Concavity in a coupling for Rydberg atoms with blockade on two tetrahedra that share a corner

The bonds ⟨ij⟩ are 1–2, 1–3, 1–4, 2–3, 2–4, 3–4, 4–5, 4–6, 4–7, 5–6, 5–7, 6–7. Each atom is 0 or 1 (excited, at energy δ), and bonded atoms are never both excited. Each allowed flip has amplitude −g. Bound the lowest eigenvalue E(δ) over the whole range given, and at its midpoint the ground-state mean O of dH/dδ, which is the number of excited sites.
  (a) g = 1; −6 ≤ δ ≤ −2
  (b) g = 1; −9 ≤ δ ≤ −3
  (c) g = 1 on site 4 and 2 elsewhere; −3 ≤ δ ≤ 1
  (d) g = 1; −8 ≤ δ ≤ −4

Bounds are rounded outwards (lower ones down, upper ones up). Percentages come from the rounded numbers as printed.

(a) No off-diagonal element is positive, so by Perron–Frobenius some ground state is nonnegative and has every symmetry. Up to the site permutations (1 5 2 6 3 7) and (1 2), the amplitudes (with their weights) are ψ₁ on 0000000 (1), ψ₂ on 1000000 (6), ψ₃ on 0001000 (1), ψ₄ on 1000100 (9). The weight w counts the configurations that share an amplitude. H is symmetric for the squared norm Σ wψ², and ⟨H⟩ = Σ wψ(Hψ)/Σ wψ². On the amplitudes, H acts as
  (Hψ)₁ = −6ψ₂ − ψ₃
  (Hψ)₂ = −ψ₁ + δψ₂ − 3ψ₄
  (Hψ)₃ = −ψ₁ + δψ₃
  (Hψ)₄ = −2ψ₂ + 2δψ₄

For any positive ψ, the lowest level is a weighted average of the entry-by-entry ratios Hψ/ψ, as the overlap of ψ with that nonnegative ground state shows. So the least ratio is a lower bound (Barta). Barta's bound at the two ends:
  at δ = −6, ψ = (13, 27, 2, 58) gives Hψ = (−164, −349, −25, −750) and E ≥ −375/29 ≥ −12.94
  at δ = −2, ψ = (60, 57, 15, 56) gives Hψ = (−357, −342, −90, −338) and E ≥ −169/28 ≥ −6.04
A minimum of linear functions is concave, so in between E lies above the chord through these bounds: E ≥ −2.59 + 1.725δ.

The trial state (6, 9, 1, 14) gives
  E ≤ [−330 − 2592 − 6 − 2268 + (486 + 1 + 3528)δ]/(36 + 486 + 1 + 1764) = (−5196 + 4015δ)/2287,
so −9.490 ≤ E(−4) ≤ −9.29. The midpoint's ground state is a trial state at both ends, so E(midpoint ± s) ≤ E(midpoint) ± sO. Thus (−6.04 + 9.29)/2 ≤ O ≤ (−9.29 + 12.94)/2, or 1.625 ≤ O ≤ 1.825. Numerically (uncertified) E(−4) ≈ −9.294 and O ≈ 1.754, so the range is 11% of |O|.

(b) Now
  (Hψ)₁ = −6ψ₂ − ψ₃
  (Hψ)₂ = −ψ₁ + δψ₂ − 3ψ₄
  (Hψ)₃ = −ψ₁ + δψ₃
  (Hψ)₄ = −2ψ₂ + 2δψ₄

Barta's bound at the two ends:
  at δ = −9, ψ = (4, 11, 1, 34) gives Hψ = (−67, −205, −13, −634) and E ≥ −317/17 ≥ −18.65
  at δ = −3, ψ = (32, 39, 7, 49) gives Hψ = (−241, −296, −53, −372) and E ≥ −372/49 ≥ −7.60
The chord gives E ≥ −2.081 + 1.841δ, with its left end kept and its slope rounded down.

The trial state (3, 6, 0, 13) gives
  E ≤ [−108 − 1512 − 1404 + (216 + 3042)δ]/(9 + 216 + 1521) = (−3024 + 3258δ)/1746,
so −13.127 ≤ E(−6) ≤ −12.92. The ends then give (−7.6 + 12.92)/3 ≤ O ≤ (−12.92 + 18.65)/3, or 1.773 ≤ O ≤ 1.910. Numerically E(−6) ≈ −12.929 and O ≈ 1.866, so the range is 7.3% of |O|.

(c) Now
  (Hψ)₁ = −12ψ₂ − ψ₃
  (Hψ)₂ = −2ψ₁ + δψ₂ − 6ψ₄
  (Hψ)₃ = −ψ₁ + δψ₃
  (Hψ)₄ = −4ψ₂ + 2δψ₄

Barta's bound at the two ends:
  at δ = −3, ψ = (37, 32, 5, 28) gives Hψ = (−389, −338, −52, −296) and E ≥ −74/7 ≥ −10.58
  at δ = 1, ψ = (57, 28, 9, 14) gives Hψ = (−345, −170, −48, −84) and E ≥ −85/14 ≥ −6.08
The chord gives E ≥ −7.205 + 1.125δ.

The trial state (14, 9, 2, 6) gives
  E ≤ [−1540 − 3456 − 28 − 1944 + (486 + 4 + 648)δ]/(196 + 486 + 4 + 324) = (−6968 + 1138δ)/1010,
so −8.330 ≤ E(−1) ≤ −8.02. The ends then give (−6.08 + 8.02)/2 ≤ O ≤ (−8.02 + 10.58)/2, or 0.970 ≤ O ≤ 1.280. Numerically E(−1) ≈ −8.026 and O ≈ 1.134, so the range is 27% of |O|.

(d) Now
  (Hψ)₁ = −6ψ₂ − ψ₃
  (Hψ)₂ = −ψ₁ + δψ₂ − 3ψ₄
  (Hψ)₃ = −ψ₁ + δψ₃
  (Hψ)₄ = −2ψ₂ + 2δψ₄

Barta's bound at the two ends:
  at δ = −8, ψ = (5, 13, 1, 36) gives Hψ = (−79, −217, −13, −602) and E ≥ −301/18 ≥ −16.73
  at δ = −4, ψ = (16, 24, 4, 37) gives Hψ = (−148, −223, −32, −344) and E ≥ −344/37 ≥ −9.30
The chord gives E ≥ −1.87 + 1.8575δ.

The trial state (3, 6, 0, 13) gives
  E ≤ [−108 − 1512 − 1404 + (216 + 3042)δ]/(9 + 216 + 1521) = (−3024 + 3258δ)/1746,
so −13.015 ≤ E(−6) ≤ −12.92. The ends then give (−9.3 + 12.92)/2 ≤ O ≤ (−12.92 + 16.73)/2, or 1.810 ≤ O ≤ 1.905. Numerically E(−6) ≈ −12.929 and O ≈ 1.866, so the range is 5.1% of |O|.